Two electrons in a double well, in one dimension

Two electrons (ħ = m = 1) move in the continuum on the whole line, in the potential v(x) = −4 exp(−(x + 1.5)²) − 3 exp(−(x − 1.5)²). They have the softened Coulomb repulsion w(r) = 1/√(r² + 0.0625). E is the lowest singlet, and E′ the lowest triplet.

Bounds, including those on v and orbital energies, are rounded outwards (lower ones down, upper ones up). Gaps come from the printed numbers.

Cutting the line at ±6 with Neumann conditions can only lower E, and v ≥ −0.001 outside. With one or two electrons out there, their repulsion dropped and the rest bounded as below, the energy is at least −2.783 − 0.001 = −2.784 or −2 × 0.001 = −0.002. So a lower bound for |x| < 6 holds on the whole line, up to −2.784.

Inside the cuts, orbitals 1 to 4 have energies of at least −2.783, −1.978, −0.859, −0.297. Dropping w gives E ≥ −2 × 2.783 = −5.566.

A preliminary trial state gives E ≤ −4.4. Bazley's inequality w ≥ P[P(w + c)⁻¹P]⁻¹P − c holds for any projection P and shift c > 0. If P keeps the orbital products with energy under the cutoff −4.4 + c, all others stay at or above −4.4, and a finite matrix gives the bound. For the orbitals (1,1) alone, ⟨w⟩ ≈ 2.097 would become 1/0.4158 − 0.7 ≈ 1.705 at c = 0.7. The cutoff −3.7 keeps (1,1), (1,2) and (2,2), where 1/(w + 0.7) ≈ [[0.416, −0.035, −0.003], [−0.035, 0.943, 0.037], [−0.003, 0.037, 0.443]]. From unrounded entries and orbital energies, H becomes [[−3.852, 0.090, 0.011], [0.090, −4.393, −0.088], [0.011, −0.088, −2.392]], which gives −4.412. The best trial state's main configurations in the first eight orbitals have these uncertified weights.
orbitals | energy | in that matrix's lowest state | in the best trial state
(1,2) | −2.783 − 1.978 = −4.761 | 0.9726 | 0.9722
(1,1) | −2 × 2.783 = −5.566 | 0.0255 | 0.0199
(1,3) | −2.783 − 0.859 = −3.642 | left out | 0.0039
(2,2) | −2 × 1.978 = −3.956 | 0.0019 | 0.0019
(2,3) | −1.978 − 0.859 = −2.837 | left out | 0.0013
(1,4) | −2.783 − 0.297 = −3.080 | left out | 0.0005
all others | – | under 0.0005 | 0.0003

Rayleigh–Ritz with walls at ±6 gives upper bounds, and gaps are relative to w's effect, 1.16.
c | cutoff | Neumann states | lower | upper | gap | time
0.7 | −3.7 | 3 | −4.412 | −4.393 | 1.6% | 40 ms
2 | −2.4 | 8 | −4.4079 | −4.4062 | 0.15% | 40 ms
5 | 0.6 | 38 | −4.40743 | −4.40722 | 0.018% | 50 ms
10 | 5.6 | 99 | −4.407360 | −4.407294 | 0.0057% | 60 ms
30 | 25.6 | 342 | −4.4073365 | −4.4073284 | 0.00070% | 0.21 s
So −4.4073365 ≤ E ≤ −4.4073284. Removing one electron leaves one electron in [−2.78255, −2.78254], costing 1.6247784 to 1.6247965.

The same method encloses the other state.
state | bound without w (inside the cuts) | main orbitals and weight | lower | upper | minus E
lowest triplet | −4.761 | (1,2), over 99% | −4.403383 | −4.403362 | [0.0039454, 0.0039745]

Other repulsions give:
w | E | E′ − E
0.1/√(r² + 0.0625) | [−5.35758, −5.35754] | [0.63406, 0.63411]
0.25/√(r² + 0.0625) | [−5.05574, −5.05560] | [0.38637, 0.38652]
0.5/√(r² + 0.0625) | [−4.62890, −4.62871] | [0.04903, 0.04923]
1.5/√(r² + 0.0625) | [−4.23179, −4.23177] | [0.00155, 0.00159]